Casimir bounds for Mn₃Fe₂ as a bow tie

Sites 1, 3 are Fe³⁺ (s = 5/2); sites 2, 4, 5 are Mn³⁺ (s = 2). H = Σ J Sᵢ·Sⱼ over 6 bonds (model values, cm⁻¹):
J = 20 on 1–4, 1–5, 2–3
J = 10 on 1–2, 1–3
J = 6 on 4–5
Bound E₀, the lowest of its 4500 energies, by splitting H into solvable pieces.

Bounds are rounded outwards (lower ones down, upper ones up). Gaps, the slack and its shares come from the printed numbers.

If H is a sum of pieces, E₀ is at least the sum of their lowest eigenvalues. S(A) sums the spins on the sites A, so S(A)² = Σ s(s+1) + 2Σ Sᵢ·Sⱼ. Two such spins of sizes a and b, coupled to c (written a ⊗ b → c), have S(A)·S(B) = [c(c+1) − a(a+1) − b(b+1)]/2. Images are under (4 5).

Minimizing each bond, E₀ ≥ −10×2×(5/2 + 1) − 10×(5/2)×(5/2 + 1) − 3×20×2×(5/2 + 1) − 6×2×(2 + 1) = −613.5. That would need S₁·S(2,3,4,5) = −3×7 − 8.75 = −29.75, below its minimum −23.75.

A star is a site with some of its neighbours. A linear program shares the couplings among stars:
  10 S₁·S(2,3,4,5) ≥ −10×(5/2)×(17/2 + 1) = −237.5
  7 S₁·S(4,5) ≥ −7×(5/2)×(4 + 1) = −87.5
  3 S₄·S(1,5) ≥ −3×2×(9/2 + 1) = −33; likewise S₅·S(1,4)
  20 S₂·S₃ ≥ −20×2×(5/2 + 1) = −140
Pairs in several pieces get their full J: 10 + 7 + 3 = 20 on 1–4; 2×3 = 6 on 4–5 (and pairs equivalent by symmetry). So E₀ ≥ −237.5 − 87.5 − 2×33 − 140 = −531. No weights do better: ⟨Sᵢ·Sⱼ⟩ = −5 on 1–2; −6.25 on 1–3, 1–4, 1–5; −7 on 2–3; −4.75 on 4–5 obeys all such inequalities at this energy. But it makes S(1,4,5)² = 20.75 + 2×(−2×6.25 − 4.75) = −13.75, below its minimum 0.75.

Adding triangles:
  14 S₁·S(4,5) ≥ −14×(5/2)×(4 + 1) = −175
  5 S(1,2,3)² ≥ 0
  3 S(1,4,5)² ≥ 3×(1/2)×(3/2) = 2.25
  10 S₂·S₃ ≥ −10×2×(5/2 + 1) = −70
Pairs in several pieces get their full J: 14 + 6 = 20 on 1–4; 2×10 = 20 on 2–3. Subtract the squares' s(s+1) terms, 13×8.75 + 11×6 = 179.75. So E₀ ≥ −175 + 2.25 − 70 − 179.75 = −422.5.

S(A)², S(B)² and S(A)·S(B) commute, so mixed pieces are solvable too, bonded or not:
  10 S₁·S(2,3,4,5) + 2.5 S(2,3,4,5)² is least at 5/2 ⊗ 9/2 → 2: 10×(−13.75) + 2.5×24.75 = −75.625
  10 S₁·S(4,5) + 0.5 S(4,5)² is least at 5/2 ⊗ 4 → 3/2: 10×(−12.5) + 0.5×20 = −115
  −5 S₄·S(2,3) + 3.75 S(2,3)² is least at 2 ⊗ 1/2 → 5/2: −5×1 + 3.75×0.75 = −2.1875 [2 images]
Pairs in several pieces get their full J: 2×10 = 20 on 1–4; 2×7.5 + 5 = 20 on 2–3; 5 − 5 = 0 on 2–4, 3–4; 5 + 1 = 6 on 4–5 (and pairs equivalent by symmetry). Subtract the squares' s(s+1) terms, 10×8.75 + 16×6 = 183.5. So E₀ ≥ −75.625 − 115 − 2×2.1875 − 183.5 = −378.5.

Any state's mean energy bounds E₀ from above. A collinear state with 3, 4, 5 down frustrates 1–2, 4–5 and gives −3×100 − 62.5 + 24 + 50 = −288.5. In a coupled state Sᵢ acts as gᵢS(A) (projection theorem), with g = 1 at first. Joining A to B adds the energy K times the product S(A)·S(B), where K = Σ J gᵢgⱼ over the bonds between them:
  Align S(4,5) to 4: g = 1/2, inner bonds 6×4 = 24.
  S₂ with S₃, 2 ⊗ 5/2 → 1/2: product (0.75 − 6 − 8.75)/2 = −7, K = 20, energy −140; g scales by (6 − 7)/0.75 = −4/3 and 7/3.
  S(2,3) with S(4,5), 1/2 ⊗ 4 → 9/2: product (24.75 − 0.75 − 20)/2 = 2, K = 0, energy 0; g scales by (0.75 + 2)/24.75 = 1/9 and 8/9.
  S₁ with S(2,3,4,5), 5/2 ⊗ 9/2 → 2: product (6 − 8.75 − 24.75)/2 = −13.75, K = 10×(−4/27) + 10×(7/27) + 2×20×(4/9) = 170/9, energy −4675/18.
So E₀ ≤ 24 − 140 − 4675/18 = −6763/18, with S = 2.

method | certified E₀ | relative gap to −376.66
6 bonds | ≥ −613.50 | 63%
+ 15 stars | ≥ −531.00 | 41%
+ 2 triangles | ≥ −422.50 | 12%
4 pieces as above | ≥ −378.50 | 0.49%
SDP, ⟨O†O⟩ ≥ 0 for O linear in the spins (7 moments, <0.1 s) | ≥ −423.21 | 12%
SDP, O quadratic (41 moments, <0.1 s) | ≥ −376.94 | 0.074%
collinear | ≤ −288.50 | 23%
coupled | ≤ −375.72 | 0.25%
diagonalization (blocks ≤ 85, <0.1 s) | −376.67 to −376.66 | 0

Uncertified ⟨Sᵢ·Sⱼ⟩, averaged over images, in the ground state (coupled state in brackets): 1.74 (2.04) on 1–2, −3.05 (−3.56) on 1–3, −6.19 (−6.11) on 1–4, −7.00 (−7.00) on 2–3, 4.00 (4.00) on 4–5. The last split's slack, −376.66 + 378.5 = 1.84, divides among its pieces by how far their means in that state (from unrounded correlations) exceed their minima:
piece | mean | minimum | share with images
10 S₁·S(4,5) + 0.5 S(4,5)² | −113.81 | −115 | 65%
−5 S₄·S(2,3) + 3.75 S(2,3)² | −2.027 | −2.1875 | 17%
10 S₁·S(2,3,4,5) + 2.5 S(2,3,4,5)² | −75.305 | −75.625 | 17%
Rounding makes the shares total 99%.

Diagonalization finds S = 2 for the ground state. It puts other total spins, led by 3, above −368.84, so at least 7.82 cm⁻¹ higher.